Proving Temple's hypothesis for ¹A₁, ³B₂ and ¹B₂ in He₂H³⁺ (isosceles triangle with apex angle 90°, R = 1.25 bohr)

Two electrons move in the continuum around fixed nuclei: He(1) and He(2) are each a distance R from H, at an angle of 90°, where R = 1.25. In atomic units Ĥ = h₁ + h₂ + 1/r₁₂, with h = −∇²/2 − 2/r_He(1) − 1/r_H − 2/r_He(2). Energies omit the nuclear repulsion, 2·2/1.25 + 4/1.7678 ≈ 5.463. The point group is C2v, with He(1) at (0, 0.88, −0.18), H at (0, 0, 0.71) and He(2) at (0, −0.88, −0.18). In each of the sectors ¹A₁ (totally symmetric), ³B₂ (transforming like y) and ¹B₂, the levels are E₀ ≤ E₁ ≤ …, with each multiplet counted once. How much repulsion must a bound on E₁ keep for Temple's inequality to bound E₀?

Bounds are rounded outwards (lower ones and ρ down, upper ones up). Gaps and widths come from the printed numbers, and the gaps are rounded up.

For a normalized ψ of K symmetrized correlated Gaussians, λ = ⟨Ĥ⟩ is an upper bound and r = (Ĥ − λ)ψ is the residual. If λ < ρ ≤ E₁, then (Ĥ − E₀)(Ĥ − ρ) ≥ 0, which gives Temple's E₀ ≥ λ − ‖r‖²/(ρ − λ). Even with half its kinetic energy, h is certified to stay above −6.4. So with T the electrons' kinetic energy and any s > 0, Ĥ + c ≥ (T + s)/2 for c = 12.8 + s/2. Dividing the product by Ĥ + c discounts the residual's short wavelengths, and gives the weighted bound E₀ ≥ λ − μ(ρ + c)/(ρ − λ) for a certified μ ≥ 2⟨r|(T + s)⁻¹|r⟩. Both norms are rounded up far enough to cover the rounding of λ.

The states of h below −0.62 are counted by the eigenvalues above 1 of its Birman–Schwinger kernel. Expanding that in 1950 Sturmians, with a bound on the rest, shows that eigenvalue number 30 is at most 0.959, so there are only 29: 12×a₁ + 7×b₂ + 7×b₁ + 3×a₂. Gaussian orbitals |i⟩ approximate those, and 6×a₁ + 3×b₂ + a₂ + 2×b₁ more, marked °, allow for correlation. Bounds on their residuals prove h ≥ Σ eᵢ|i⟩⟨i| − 0.62(1 − P), where P projects on all 41. These are the main ones used below, with their radius about the centre of charge, their mean inverse distance from each kind of centre (which shows where they sit) and their e:

orbital | √⟨r²⟩ | ⟨1/r_He(1)⟩ | ⟨1/r_H⟩ | e
1a₁ | 1.01 | 1.26 | 1.04 | −4.315
1b₂ | 1.21 | 1.41 | 0.78 | −3.568
2a₁ | 1.42 | 0.78 | 1.26 | −2.459
3a₁ | 2.1 | 0.67 | 0.65 | −1.741
4a₁ | 2.2 | 0.64 | 0.51 | −1.659
2b₂ | 2.3 | 0.57 | 0.57 | −1.463
3b₂ | 2.7 | 0.52 | 0.42 | −1.369
6a₁ | 3.2 | 0.39 | 0.49 | −1.152
10b₂° | 2.6 | 1.24 | 0.61 | −0.150
17a₁° | 3.0 | 0.66 | 1.39 | −0.111

Without repulsion a configuration has its bare energy, the sum of its e. A state with an electron outside P is only known to lie above −4.315 − 0.62 = −4.935, a ceiling on every bound from these orbitals. Bazley's projection restores part of the repulsion: by Cauchy–Schwarz, 1/r₁₂ is at least the operator that is (Q r₁₂ Q)⁻¹ on a set Q of configurations and 0 elsewhere, so that replacement lowers every level. A bound is set either by an eigenvalue of the matrix inside Q or by something left outside. Q starts from the lowest two configurations. Each later step adds the lowest one outside if that holds the bound down, and otherwise the one that gains most at that step. The first few give a certificate: with their bare energies D on a diagonal and a rounded matrix M ≥ Q r₁₂ Q, completing squares in D + M⁻¹ − x leaves as many negative ones as there are eigenvalues below x. That is done with the exact M⁻¹ and shown rounded, without terms under 0.0005, and rounding M and x can leave it a little below the table's row for the same configurations. The conclusions use each table's last row, and not these short certificates. Each table also shows how far below λ the two bounds on E₀ fall with that ρ, rounded up.

¹A₁ has 18·19/2 (a₁⊗a₁) + 10·11/2 (b₂⊗b₂) + 9·10/2 (b₁⊗b₁) + 4·5/2 (a₂⊗a₂) = 281 configurations. With K = 256 (33 s), λ = −7.7258244, ‖r‖² = 0.0670, s = 2, c = 13.8 and μ = 2.32×10⁻⁶.

added to Q | its bare energy | ρ set by | ρ | ρ − λ | Temple gap | weighted gap
nothing |  | (1b₂)² | −7.136 | 0.5898244 | 0.114 | 0.0000263
(1a₁)² | −4.315 − 4.315 = −8.630 | (1b₂)² | −7.136 | 0.5898244 | 0.114 | 0.0000263
(1b₂)² | −3.568 − 3.568 = −7.136 | 1a₁ 2a₁ | −6.774 | 0.9518244 | 0.0704 | 0.0000172
1a₁ 2a₁ | −4.315 − 2.459 = −6.774 | Q's matrix | −6.401 | 1.3248244 | 0.0506 | 0.0000130
1b₂ 3b₂ | −3.568 − 1.369 = −4.937 | Q's matrix | −6.388 | 1.3378244 | 0.0501 | 0.0000129
1b₂ 10b₂° | −3.568 − 0.150 = −3.718 | Q's matrix | −6.381 | 1.3448244 | 0.0499 | 0.0000128
1a₁ 4a₁ | −4.315 − 1.659 = −5.974 | Q's matrix | −6.375 | 1.3508244 | 0.0496 | 0.0000128
all 281 |  | Q's matrix | −6.294 | 1.4318244 | 0.0468 | 0.0000122

Dropping the repulsion already gives ρ > λ. For the first three, with x = −6.402:

rows of M | rows of M⁻¹, to four decimals | diagonal of D + M⁻¹ − x
1.307  −0.387  0.027 | 0.8282  0.2138  0.0118 | −1.3998
−0.387  1.509  −0.186 | 0.2138  0.7283  0.0876 | −0.0057
0.027  −0.186  1.480 | 0.0118  0.0876  0.6865 | 0.3145

The quadratic form is about −1.400(v₁ − 0.153v₂ − 0.008v₃)² + 0.315(v₃ + 0.284v₂)² + 0.0016v₂². Outside Q nothing is below 1a₁ 3a₁ at −6.056, so E₁ ≥ −6.402, against the table's −6.401.

³B₂ has 18·10 (a₁⊗b₂) + 9·4 (b₁⊗a₂) = 216 configurations. With K = 256 (37 s), λ = −7.27313161, ‖r‖² = 0.0673, s = 2, c = 13.8 and μ = 1.16×10⁻⁶.

added to Q | its bare energy | ρ set by | ρ | ρ − λ | Temple gap | weighted gap
nothing |  | 1b₂ 2a₁ | −6.027 | 1.24613161 | 0.0541 | 0.00000724
1a₁ 1b₂ | −4.315 − 3.568 = −7.883 | 1b₂ 2a₁ | −6.027 | 1.24613161 | 0.0541 | 0.00000724
1b₂ 2a₁ | −3.568 − 2.459 = −6.027 | 1a₁ 2b₂ | −5.778 | 1.49513161 | 0.0451 | 0.00000623
1a₁ 2b₂ | −4.315 − 1.463 = −5.778 | 1a₁ 3b₂ | −5.684 | 1.58913161 | 0.0424 | 0.00000593
1a₁ 3b₂ | −4.315 − 1.369 = −5.684 | Q's matrix | −5.479 | 1.79413161 | 0.0376 | 0.00000538
1b₂ 6a₁ | −3.568 − 1.152 = −4.720 | Q's matrix | −5.471 | 1.80213161 | 0.0374 | 0.00000537
2a₁ 3b₂ | −2.459 − 1.369 = −3.828 | Q's matrix | −5.466 | 1.80713161 | 0.0373 | 0.00000535
all 216 |  | Q's matrix | −5.433 | 1.84013161 | 0.0366 | 0.00000528

Dropping the repulsion already gives ρ > λ. For the first three, with x = −5.479:

rows of M | rows of M⁻¹, to four decimals | diagonal of D + M⁻¹ − x
1.815  −0.109  −0.110 | 0.5547  0.0351  0.0276 | −1.8493
−0.109  1.815  −0.115 | 0.0351  0.5549  0.0287 | 0.0069
−0.110  −0.115  2.361 | 0.0276  0.0287  0.4262 | 0.1272

The quadratic form is about −1.849(v₁ − 0.019v₂ − 0.015v₃)² + 0.128(v₃ + 0.229v₂)² + 0.0009v₂². Outside Q nothing is below 1a₁ 3b₂ at −5.684, so E₁ ≥ −5.684.

¹B₂ has 18·10 (a₁⊗b₂) + 9·4 (b₁⊗a₂) = 216 configurations. With K = 256 (31 s), λ = −6.7087622, ‖r‖² = 0.0689, s = 2, c = 13.8 and μ = 2.77×10⁻⁶.

added to Q | its bare energy | ρ set by | ρ | ρ − λ | Temple gap | weighted gap
nothing |  | 1b₂ 2a₁ | −6.027 | 0.6817622 | 0.102 | 0.0000316
1a₁ 1b₂ | −4.315 − 3.568 = −7.883 | 1b₂ 2a₁ | −6.027 | 0.6817622 | 0.102 | 0.0000316
1b₂ 2a₁ | −3.568 − 2.459 = −6.027 | 1a₁ 2b₂ | −5.778 | 0.9307622 | 0.0741 | 0.0000239
1a₁ 2b₂ | −4.315 − 1.463 = −5.778 | 1a₁ 3b₂ | −5.684 | 1.0247622 | 0.0673 | 0.0000220
1a₁ 3b₂ | −4.315 − 1.369 = −5.684 | Q's matrix | −5.463 | 1.2457622 | 0.0554 | 0.0000186
1b₂ 6a₁ | −3.568 − 1.152 = −4.720 | Q's matrix | −5.457 | 1.2517622 | 0.0551 | 0.0000185
1b₂ 17a₁° | −3.568 − 0.111 = −3.679 | Q's matrix | −5.455 | 1.2537622 | 0.0550 | 0.0000185
all 216 |  | Q's matrix | −5.427 | 1.2817622 | 0.0538 | 0.0000181

Dropping the repulsion already gives ρ > λ. For the first three, with x = −5.464:

rows of M | rows of M⁻¹, to four decimals | diagonal of D + M⁻¹ − x
1.041  −0.153  −0.108 | 0.9809  0.0977  0.0571 | −1.4381
−0.153  1.699  −0.280 | 0.0977  0.6102  0.0777 | 0.0472
−0.108  −0.280  2.335 | 0.0571  0.0777  0.4402 | 0.1262

The quadratic form is about −1.438(v₁ − 0.068v₂ − 0.040v₃)² + 0.128(v₃ + 0.635v₂)² + 0.0020v₂². Outside Q nothing is below 1a₁ 3b₂ at −5.684, so E₁ ≥ −5.684.

Below, E₀ is enclosed by λ and the smallest gap. Separate Ritz calculations bound E₁ from above. The width of E₀'s enclosure is given relative to the ionization energy (the ion's ground energy, from a separate trial function, less this level's upper bound: −4.311 + 7.725 = 3.414 for ¹A₁, −4.311 + 7.273 = 2.962 for ³B₂, −4.311 + 6.708 = 2.397 for ¹B₂).

sector | leading configurations of E₀ → E₁ (uncertified) | E₀ | width | E₁ | E₁ − E₀
¹A₁ | (1a₁)² (95%) → (1b₂)² (77%) | [−7.7258366, −7.7258244] | 0.00036% | [−6.294, −6.246] | [1.431, 1.480]
³B₂ | 1a₁ 1b₂ (over 99%) → 1b₂ 2a₁ (89%) | [−7.27313689, −7.27313161] | 0.00018% | [−5.433, −5.418] | [1.840, 1.856]
¹B₂ | 1a₁ 1b₂ (95%) → 1b₂ 2a₁ (55%) | [−6.7087803, −6.7087622] | 0.00076% | [−5.427, −5.413] | [1.281, 1.296]

The second Ritz value of ψ's Gaussians, −5.410 in ³B₂ and −5.349 in ¹B₂, is above E₁ and would be a false ρ. The lowest triplet is ³B₂, as the same methods give ³A₁ ≥ −6.154, ³B₁ ≥ −5.849 and ³A₂ ≥ −5.258.